Order of two Bloch levels at Γ in a rectangular lattice with plane group p2gg

A particle in the infinite continuum has H = −∇² + V, with

V = −C₁ − C₂
C₁ = cos x cos y
C₂ = sin 2x sin y

The coordinates are the phases bᵢ·r of the cell's reciprocal basis, so ∇² = ∂x² + 2∂y², with energies in units of ħ²b₁²/2m. Reciprocal vectors G = (h, j) have integer entries, and |G|² = h² + 2j².

At Bloch vector k = (0, 0), sector A is odd under (x, y) → (−x + π, y + π) and (x + π, −y + π). Sector B is even under (−x + π, y + π), and odd under (x + π, −y + π). Bound their lowest levels, E_A and E_B, and Δ = E_B − E_A.

Bounds are rounded outwards (lower ones down, upper ones up). Percentages and bounds on Δ come from the printed numbers.

Term by term V ≥ −(1×1 + 1×1) = −2, and subdividing the cell proves V ≥ v = −1.26.

Sector A has symmetrized waves of kinetic energy 1, 2, 3, …, of which seven are needed.

function | kinetic energy t | mean square
f₁ = cos x | 1 | 1/2
f₂ = cos y | 2 | 1/2
f₃ = sin x sin y | 3 | 1/4
f₄ = cos 2x cos y | 6 | 1/4
f₅ = cos x cos 2y | 9 | 1/4
f₆ = sin 3x sin y | 11 | 1/4
f₇ = sin 2x sin 2y | 12 | 1/4

C₁f₁ = (1/2) f₂ + (1/2) f₄
C₂f₁ = (1/2) f₃ + (1/2) f₆
Vf₁ = −0.5 f₂ − 0.5 f₃ − 0.5 f₄ − 0.5 f₆
C₁f₂ = (1/2) f₁ + (1/2) f₅
C₂f₂ = (1/2) f₇
Vf₂ = −0.5 f₁ − 0.5 f₅ − 0.5 f₇

So f₁ has energy θ = 1, and squared couplings (after normalization) w₂ = 0.5² = 0.25, w₃ = 0.5²/2 = 0.125, w₄ = 0.5²/2 = 0.125 and w₆ = 0.5²/2 = 0.125. Orthogonal to f₁ and f₂, H ≥ t + v ≥ 3 − 1.26 = 1.74. So E = 0.651 is a lower bound if the Schur complement of H − E on f₁ and f₂ is nonnegative. Each other function lowers that by at most the product of its couplings over t + v − E, which leaves 1/2 × [[a, b], [b, c]], with
a = 0.349 − 0.125/1.089 − 0.125/4.089 − 0.125/9.089 ≥ 0.1898
c = 1.349 − 0.125/7.089 − 0.125/10.089 ≥ 1.3189
b = −0.5
As a > 0 and ac ≥ b², E_A ≥ 0.651. From above, f₁ + u f₂ has energy (1 − u + 2 u²)/(1 + u²), and u = 0.41 gives E_A ≤ 0.793.

Sector B starts at t = 1, 3, 6, …, of which nine are needed.

function | t | mean square
g₁ = sin x | 1 | 1/2
g₂ = cos x sin y | 3 | 1/4
g₃ = sin 2x cos y | 6 | 1/4
g₄ = sin 2y | 8 | 1/2
g₅ = sin 3x | 9 | 1/2
g₆ = sin x cos 2y | 9 | 1/4
g₇ = cos 3x sin y | 11 | 1/4
g₈ = cos 2x sin 2y | 12 | 1/4
g₉ = sin 3x cos 2y | 17 | 1/4

C₁g₁ = (1/2) g₃
C₂g₁ = (1/2) g₂ − (1/2) g₇
Vg₁ = −0.5 g₂ − 0.5 g₃ + 0.5 g₇
C₁g₂ = (1/4) g₄ + (1/4) g₈
C₂g₂ = (1/4) g₁ + (1/4) g₅ − (1/4) g₆ − (1/4) g₉
Vg₂ = −0.25 g₁ − 0.25 g₄ − 0.25 g₅ + 0.25 g₆ − 0.25 g₈ + 0.25 g₉

Here θ = 1, and w₂ = 0.5²/2 = 0.125, w₃ = 0.5²/2 = 0.125 and w₇ = 0.5²/2 = 0.125. Keeping g₁ and g₂, with E = 0.892 below 6 − 1.26:
a = 0.108 − 0.125/3.848 − 0.125/8.848 ≥ 0.0613
c = 1.054 − 0.0625/5.848 − 0.09375/6.848 − 0.03125/9.848 − 0.03125/14.848 ≥ 1.0243
b = −0.25
As a > 0 and ac ≥ b², E_B ≥ 0.892. From above, g₁ + u g₂ has energy (1 − 0.5 u + 1.5 u²)/(1 + 0.5 u²), and u = 0.24 gives E_B ≤ 0.940.

So far 0.099 ≤ Δ ≤ 0.289, which already puts A lower. Now let P project on a sector's n functions of least kinetic energy, listed above or not. Ritz's upper bound ignores the rest. Schur's lower bound keeps the couplings to them, but lowers V to −1.26 among them. Aronszajn's lowers W = V + 1.26 ≥ 0 to WP(PWP)⁻¹PW, and also bounds the second level, which Temple's inequality needs.

sector | n | Ritz (upper) | Schur | Aronszajn | Temple | (upper − best lower)/splitting | time
A | 1 | 1.00 | 0.30 | 0.44 | −1.62 | 294% | 4 ms
A | 3 | 0.746 | 0.703 | 0.705 | 0.565 | 22% | 3 ms
A | 7 | 0.7137 | 0.7105 | 0.7106 | 0.6910 | 1.6% | 3 ms
A | 17 | 0.7108672 | 0.7108645 | 0.7108645 | 0.7108095 | 0.0014% | 4 ms
B | 1 | 1.00 | 0.81 | 0.83 | 0.60 | 89% | 3 ms
B | 3 | 0.916 | 0.899 | 0.899 | 0.848 | 8.9% | 3 ms
B | 7 | 0.90149 | 0.90128 | 0.90128 | 0.90017 | 0.11% | 3 ms
B | 16 | 0.9013011 | 0.9012985 | 0.9012985 | 0.9012641 | 0.0014% | 4 ms

Hence 0.1904313 ≤ Δ ≤ 0.1904366, and A is lower. Among all the levels at this k (uncertified), E_A is band 2 and E_B is band 3.

First-order perturbation theory gives Δ = 0, missing the splitting. Second order gives 1 − 0.25/1 − 0.125/2 − 0.125/5 − 0.125/10 ≈ 0.6500 for A, which is provably too low, by about 32% of |Δ|. For B it gives 1 − 0.125/2 − 0.125/5 − 0.125/10 ≈ 0.9000, which is provably too low, by about 0.68% of |Δ|.

Against E_B ≈ 0.9012986 (from a more precise calculation), at n = 7 the Ritz value, 0.9014833, is 0.0001847 too high and the Schur bound, 0.9012805, is 0.0000181 too low. The omitted part of the state has mean kinetic energy 15 and mean potential −0.1 (uncertified), where the bound assumes −1.26. Giving every omitted function the least of their kinetic energies, 12, makes the Schur bound 0.9012039, which multiplies its error by 5.2. Using the floor −2 instead makes the Schur bound 0.9012672, which multiplies its error by 1.7.